Making a bootstrap see the offset charge of a loop of three Josephson junctions

Superconducting islands 1 and 2 and the ground, 0, are joined by the junctions 1–0 (two pairs at a time), 1–2 (area 2, flux phase π) and 2–0 (area 0.5, two pairs at a time). A junction of the default area, 1, has capacitance C and Josephson energy 1, in units of e²/2C. H = 4(n − g)ᵀc⁻¹(n − g) + V, where c is the capacitance matrix in units of C, nⱼ = −i ∂/∂φⱼ counts Cooper pairs, with no cut-off, the offset charges are g = (0.5, 0.25), and
  V = −cos 2φ₁ + 2 cos(φ₁ − φ₂) − 0.5 cos 2φ₂.
Bound the ground energy E₀.

Bounds, including those on the charging energy, ε and the shift, are rounded outwards (lower ones down, upper ones up). Gaps and percentages come from the printed numbers.

Here c = [3, −2; −2, 2.5], so the charging energy at g = 0 is (20n₁² + 32n₁n₂ + 24n₂²)/7. With the offsets it is (40n₁² + 64n₁n₂ + 48n₂² − 56n₁ − 56n₂ + 21)/14. With uⱼ = exp(iφⱼ), n − g has the same commutators as n, so squares alone can't prove more than the ground energy at g = 0. But charges are integers, which makes each of these products P nonnegative:
  n₁(n₁ − 1), n₂(n₂ − 1), (n₁ + n₂)(n₁ + n₂ − 1), (n₁ − n₂)(n₁ − n₂ − 1)

Subtracting
  (n₁ + n₂)(n₁ + n₂ − 1)
leaves the charging energy (26n₁² + 36n₁n₂ + 34n₂² − 42n₁ − 42n₂ + 21)/14, which is at least 0.15 for all real n. Its offset can only raise the energy, so E₀ ≥ 0.15 + min ε, where ε is the local energy of any exp F under (13n₁² + 18n₁n₂ + 17n₂²)/7 + V. Take
  F = 0.13 cos 2φ₁ − 0.59 cos(φ₁ − φ₂) + 0.06 cos 2φ₂
  ∂₁F = −0.26 sin 2φ₁ + 0.59 sin(φ₁ − φ₂)
  ∂₂F = −0.59 sin(φ₁ − φ₂) − 0.12 sin 2φ₂
  ε = (−13252 − 1200 cos 2φ₁ + 5900 cos(φ₁ + φ₂) + 34600 cos(φ₁ − φ₂) + 2900 cos 2φ₂ + 2197 cos 4φ₁ − 3068 cos(3φ₁ − φ₂) + 1404 cos(2φ₁ + 2φ₂) + 9039 cos(2φ₁ − 2φ₂) − 2832 cos(φ₁ − 3φ₂) + 612 cos 4φ₂)/35000
A sum of squares proves ε ≥ −1.26, so E₀ ≥ −1.11. With more harmonics,
  F = 0.11 cos 2φ₁ − 0.05 cos(φ₁ + φ₂) − 0.83 cos(φ₁ − φ₂) + 0.03 cos 2φ₂ − 0.04 cos(2φ₁ − 2φ₂)
  ε = (−22885 − 7038 cos 2φ₁ − 6356 cos(φ₁ + φ₂) + 17816 cos(φ₁ − φ₂) − 6118 cos 2φ₂ + 1573 cos 4φ₁ − 1210 cos(3φ₁ + φ₂) − 3732 cos(3φ₁ − φ₂) + 894 cos(2φ₁ + 2φ₂) + 10473 cos(2φ₁ − 2φ₂) − 390 cos(φ₁ + 3φ₂) − 1912 cos(φ₁ − 3φ₂) + 153 cos 4φ₂ − 352 cos(4φ₁ − 2φ₂) + 3984 cos(3φ₁ − 3φ₂) − 192 cos(2φ₁ − 4φ₂) + 192 cos(4φ₁ − 4φ₂))/35000
Now ε ≥ −1.11, so E₀ ≥ −0.96. On the charge states (−1, 0), (−1, 2), (0, 1), (1, 0), (2, −1),
  H = [117/14, −0.25, 0, −0.5, 0; −0.25, 69/14, 1, 0, 0; 0, 1, 13/14, 1, 0; −0.5, 0, 1, 5/14, 1; 0, 0, 0, 1, 45/14],
and the vector (0.06, 0.13, −0.72, 1, −0.26) gives E₀ ≤ −0.648.

Level L imposes ⟨O†O⟩ ≥ 0 on products of up to L of V's exponentials, or up to L − 1 and one charge, and ⟨O†PO⟩ ≥ 0 on products of up to L − 1. The duals are checked exactly. The gap is the distance to the best upper bound, relative to the shift E₀(g) − E₀(0) ≈ 0.190.

L | free moments | lower bound without P | with P | gap | seconds
1 | 21 | −1.10 | −1.01 | 1.6 | 0.04
2 | 113 | −0.9072 | −0.7194 | 0.086 | 0.7

A trial state with all |nⱼ| ≤ 15 gives E₀ ≤ −0.703. At g = 0, the last bound without P and a similar trial state put E₀(0) in [−0.9072, −0.8935], so the shift lies in [0.1741, 0.2042]. At level 2 the heaviest term with P is about 0.90 O†PO, with P = (n₁ + n₂)(n₁ + n₂ − 1) and O ≈ 1 − 0.1u₁u₂⁻¹ − 0.2u₁⁻¹u₂ − 0.1u₁⁻², rounded to tenths and without any smaller terms.

kept at level 2 (selected cases) | lower bound | part of the full gain
no P | −0.9072 | 0%
only ⟨P⟩ ≥ 0 | −0.7897 | 62.6%
only single islands' P | −0.8723 | 18.6%
only P = n₁(n₁ − 1) | −0.8723 | 18.6%
only P = n₂(n₂ − 1) | −0.8939 | 7.1%
only P = (n₁ + n₂)(n₁ + n₂ − 1) | −0.7462 | 85.7%
everything | −0.7194 | 100%

The last optimum without P has ⟨n⟩ = g, and its least ⟨P⟩ is ⟨(n₁ + n₂)(n₁ + n₂ − 1)⟩ = −0.17, which no integer charge allows.

As the first offset varies, with the products P shifted to follow it:

g₁ | E₀, from level 2 and a trial state
0 | [−0.743, −0.721]
0.2 | [−0.421, −0.364]
0.4 | [−0.563, −0.544]
0.6 | [−0.828, −0.811]
0.8 | [−0.890, −0.870]